Free fermions in disguise: an open chain of five spins with multi-spin terms

Each site has a spin ½ with Pauli matrices X, Y, Z, and a string is a product of these. Enclose the lowest eigenvalue E₀ of
  (a) H = −X₁ − 2Z₁X₂ − Z₁Z₂X₃ − 2Z₂Z₃X₄ − Z₂Z₃Z₄X₅
  (b) H = −X₁ − Z₁X₂ − 2Z₁Z₂X₃ − 3Z₂Z₃X₄ − 2Z₂Z₃Z₄X₅
  (c) H = −2X₁ − Z₁X₂ − Z₁Z₂X₃ − 3Z₂Z₃X₄ − 3Z₂Z₃Z₄X₅
  (d) H = −2X₁ − 2Z₁X₂ − Z₁Z₂X₃ − 3Z₂Z₃X₄ − 2Z₂Z₃Z₄X₅

Bounds, including intermediate ones, are rounded outwards (lower ones down, upper ones up). Percentages come from the rounded numbers as printed.

(a) A sum Σ aP of mutually anticommuting strings squares to Σ a², so it is at least −√(Σ a²). Splitting the terms into such groups,
  −2Z₁X₂ − Z₁Z₂X₃ − 2Z₂Z₃X₄ − Z₂Z₃Z₄X₅ ≥ −√(4 + 1 + 4 + 1) = −√10
  −X₁ ≥ −1
and E₀ ≥ −1 − √10 ≥ −4.1623.

Among earlier terms, the j-th anticommutes with just those from number k on, where k = 1, 1, 2, 2 for j = 2 to 5. As k never falls, the anticommutation graph is a unit interval graph, with no claw and no chordless cycle beyond triangles. By the theorem of Fendley and of Elman, Chapman and Flammia, the levels are then all the sums Σ ±ε, where the 1/ε² are the roots of Q(u), the sum over commuting subsets of terms of Π(−u·coefficient²). Let Qⱼ be Q for the first j terms. A subset either omits the j-th term or omits its neighbours. From Q₀ = 1,
  Q₁ = Q₀ − uQ₀ = 1 − u
  Q₂ = Q₁ − 4uQ₀ = 1 − 5u
  Q₃ = Q₂ − uQ₀ = 1 − 6u
  Q₄ = Q₃ − 4uQ₁ = 1 − 10u + 4u²
  Q₅ = Q₄ − uQ₁ = 1 − 11u + 5u²
So x = ε² is a root of x² − 11x + 5:
  ε² = 11/2 − √101/2, so 0.689 < ε < 0.69
  ε² = 11/2 + √101/2, so 3.244 < ε < 3.245

Hence E₀ ≥ −0.69 − 3.245 = −3.935 and E₀ ≤ −3.933, with a gap of at least 1.378 to the next distinct level. Numerically (uncertified) E₀ ≈ −3.9335, so the first bound was 5.8% too low.

(b) Grouping the terms,
  −Z₁X₂ − 2Z₁Z₂X₃ − 3Z₂Z₃X₄ − 2Z₂Z₃Z₄X₅ ≥ −√(1 + 4 + 9 + 4) = −3√2
  −X₁ ≥ −1
and E₀ ≥ −1 − 3√2 ≥ −5.2427.

From Q₀ = 1,
  Q₁ = Q₀ − uQ₀ = 1 − u
  Q₂ = Q₁ − uQ₀ = 1 − 2u
  Q₃ = Q₂ − 4uQ₀ = 1 − 6u
  Q₄ = Q₃ − 9uQ₁ = 1 − 15u + 9u²
  Q₅ = Q₄ − 4uQ₁ = 1 − 19u + 13u²
So x = ε² is a root of x² − 19x + 13:
  ε² = 19/2 − √309/2, so 0.843 < ε < 0.844
  ε² = 19/2 + √309/2, so 4.276 < ε < 4.277

Hence E₀ ≥ −0.844 − 4.277 = −5.121 and E₀ ≤ −5.119, with a gap of at least 1.686 to the next distinct level. Numerically E₀ ≈ −5.1197, so the first bound was 2.4% too low.

(c) Grouping the terms,
  −Z₁X₂ − Z₁Z₂X₃ − 3Z₂Z₃X₄ − 3Z₂Z₃Z₄X₅ ≥ −√(1 + 1 + 9 + 9) = −2√5
  −2X₁ ≥ −2
and E₀ ≥ −2 − 2√5 ≥ −6.4722.

From Q₀ = 1,
  Q₁ = Q₀ − 4uQ₀ = 1 − 4u
  Q₂ = Q₁ − uQ₀ = 1 − 5u
  Q₃ = Q₂ − uQ₀ = 1 − 6u
  Q₄ = Q₃ − 9uQ₁ = 1 − 15u + 36u²
  Q₅ = Q₄ − 9uQ₁ = 1 − 24u + 72u²
So x = ε² is a root of x² − 24x + 72:
  ε² = 12 − 6√2, so 1.874 < ε < 1.875
  ε² = 12 + 6√2, so 4.526 < ε < 4.527

Hence E₀ ≥ −1.875 − 4.527 = −6.402 and E₀ ≤ −6.400, with a gap of at least 3.748 to the next distinct level. Numerically E₀ ≈ −6.4008, so the first bound was 1.1% too low.

(d) Grouping the terms,
  −2Z₁X₂ − Z₁Z₂X₃ − 3Z₂Z₃X₄ − 2Z₂Z₃Z₄X₅ ≥ −√(4 + 1 + 9 + 4) = −3√2
  −2X₁ ≥ −2
and E₀ ≥ −2 − 3√2 ≥ −6.2427.

From Q₀ = 1,
  Q₁ = Q₀ − 4uQ₀ = 1 − 4u
  Q₂ = Q₁ − 4uQ₀ = 1 − 8u
  Q₃ = Q₂ − uQ₀ = 1 − 9u
  Q₄ = Q₃ − 9uQ₁ = 1 − 18u + 36u²
  Q₅ = Q₄ − 4uQ₁ = 1 − 22u + 52u²
So x = ε² is a root of x² − 22x + 52:
  ε² = 11 − √69, so 1.641 < ε < 1.642
  ε² = 11 + √69, so 4.393 < ε < 4.394

Hence E₀ ≥ −1.642 − 4.394 = −6.036 and E₀ ≤ −6.034, with a gap of at least 3.282 to the next distinct level. Numerically E₀ ≈ −6.0351, so the first bound was 3.4% too low.